Bottom of the lowest band, from local energies, in a tetragonal lattice with space group P4₃2₁2

A particle in the infinite continuum has H = −∇² + V, where

V = 0.1 C₁ + 0.3 C₂
C₁ = sin x cos z − sin x sin z + sin y cos z + sin y sin z
C₂ = sin(x + y) cos z + sin(x − y) sin z

The coordinates are the phases bᵢ·r of the cell's reciprocal basis, so ∇² = ∂x² + ∂y² + 0.75∂z², with energies in units of ħ²b₁²/2m. Reciprocal vectors G = (h, j, l) have integer entries, and |G|² = h² + j² + 0.75l². Bound the least energy E₀, which is measured from V's mean.

Bounds and percentage ranges are rounded outwards (lower limits down, upper ones up). Percentages come from the printed numbers.

Term by term V ≥ −(0.1×4 + 0.3×2) = −1, and subdividing the cell proves V ≥ v = −0.472. To improve on E₀ ≥ −0.472, write H = (∇ + ∇S)†·(∇ + ∇S) + ε, with S real and periodic. Here ε = V + ∇²S − |∇S|² is the local energy of exp(−S). The first term is nonnegative and annihilates exp(−S), so min ε ≤ E₀ ≤ max ε (Barta).

Build S from C₁ and C₂. Each symmetrized wave C below has −∇²C = tC, so its coefficient in ∇Cᵢ·∇Cⱼ is that in CᵢCⱼ times (tᵢ + tⱼ − t)/2.

wave | t | size at most
C₁ | 1.75 | 4
C₂ | 2.75 | 2
C₃ = cos 2x + cos 2y | 4 | 2
C₄ = cos x cos 2z + cos y cos 2z | 4 | 2
C₅ = sin 2x sin y + sin x sin 2y | 5 | 2
C₆ = sin x sin y cos 2z | 5 | 1
C₇ = cos 2x sin 2z − cos 2y sin 2z | 7 | 2
C₈ = cos 2x cos 2y | 8 | 1
C₉ = cos 2x cos y cos 2z + cos x cos 2y cos 2z | 8 | 2
C₁₀ = sin 2x sin y sin 2z − sin x sin 2y sin 2z | 8 | 2
C₁₁ = sin 2x sin 2y cos 2z | 11 | 1

C₁² = 1 − (1/2) C₃ + 2 C₆ + (1/2) C₇, so |∇C₁|² = 7/4 + (1/8) C₃ − (3/2) C₆ − (7/8) C₇
C₁C₂ = (1/2) C₄ + (1/2) C₅ − (1/2) C₉ − (1/2) C₁₀, so ∇C₁·∇C₂ = (1/8) C₄ − (1/8) C₅ + (7/8) C₉ + (7/8) C₁₀
C₂² = 1/2 − (1/2) C₇ − (1/2) C₈ + (1/2) C₁₁, so |∇C₂|² = 11/8 + (3/8) C₇ + (5/8) C₈ − (11/8) C₁₁

For S = s₁C₁ + s₂C₂, ε has mean −1.75 s₁² − 1.375 s₂², and its terms include C₁ times 0.1 − 1.75 s₁ and C₂ times 0.3 − 2.75 s₂.

The coefficients 2/35 and 6/55 would make ∇²S cancel V. Tuned for a term-by-term estimate, S = 0.057 C₁ + 0.11 C₂ gives
ε = −0.02232325 + 0.00025 C₁ − 0.0025 C₂ − 0.000406125 C₃ − 0.0015675 C₄ + 0.0015675 C₅ + 0.0048735 C₆ − 0.001694625 C₇ − 0.0075625 C₈ − 0.0109725 C₉ − 0.0109725 C₁₀ + 0.0166375 C₁₁.
The waves add up to at most 0.08944 in size, so E₀ ≥ −0.1118.

Tuned for the true minimum, S = 0.052 C₁ + 0.1 C₂ gives
ε = −0.018482 + 0.009 C₁ + 0.025 C₂ − 0.000338 C₃ − 0.0013 C₄ + 0.0013 C₅ + 0.004056 C₆ − 0.001384 C₇ − 0.00625 C₈ − 0.0091 C₉ − 0.0091 C₁₀ + 0.01375 C₁₁.
Subdivision proves −0.0547 ≤ ε ≤ 0.040 everywhere.

Since min ε is concave in S, it can be maximized numerically, and then proved by subdivision. The listed waves join S in order of their terms' sizes in the last ε above. The shortfall is measured from the upper end of −0.021963 ≤ E₀ ≤ −0.021962, which Ritz's method and a Schur complement give in 570 fully symmetric functions (the ground state is positive, so it has that symmetry).

waves in S | rounded coefficients of C₁, C₂ | E₀ ≥ | relative shortfall | time
C₁ and C₂ | 0.051, 0.11 | −0.0519 | 136% | 82 ms
+ C₉, C₁₀ | 0.054, 0.11 | −0.0437 | 99% | 0.2 s
+ C₆, C₈, C₁₁ | 0.057, 0.11 | −0.0258 | 17% | 0.7 s
+ C₃, C₄, C₅, C₇ | 0.057, 0.11 | −0.0232 | 5.6% | 1.6 s
+ 11 more from the previous row's ε | 0.057, 0.11 | −0.02222 | 1.2% | 0.8 s

Add one wave to C₁ and C₂ and optimize again, for six of the nine others. C₈ with a rounded coefficient of −0.0024 gives E₀ ≥ −0.0458 (removing 20% of the shortfall) and C₉ with −0.0011 gives −0.0438 (27%). C₆, C₇, C₁₀ and C₁₁ each remove little or nothing.

Second-order perturbation theory gives −0.1²×1/1.75 − 0.3²×(1/2)/2.75 ≈ −0.022078, which is provably too low, by 0.52% to 0.53% of |E₀|.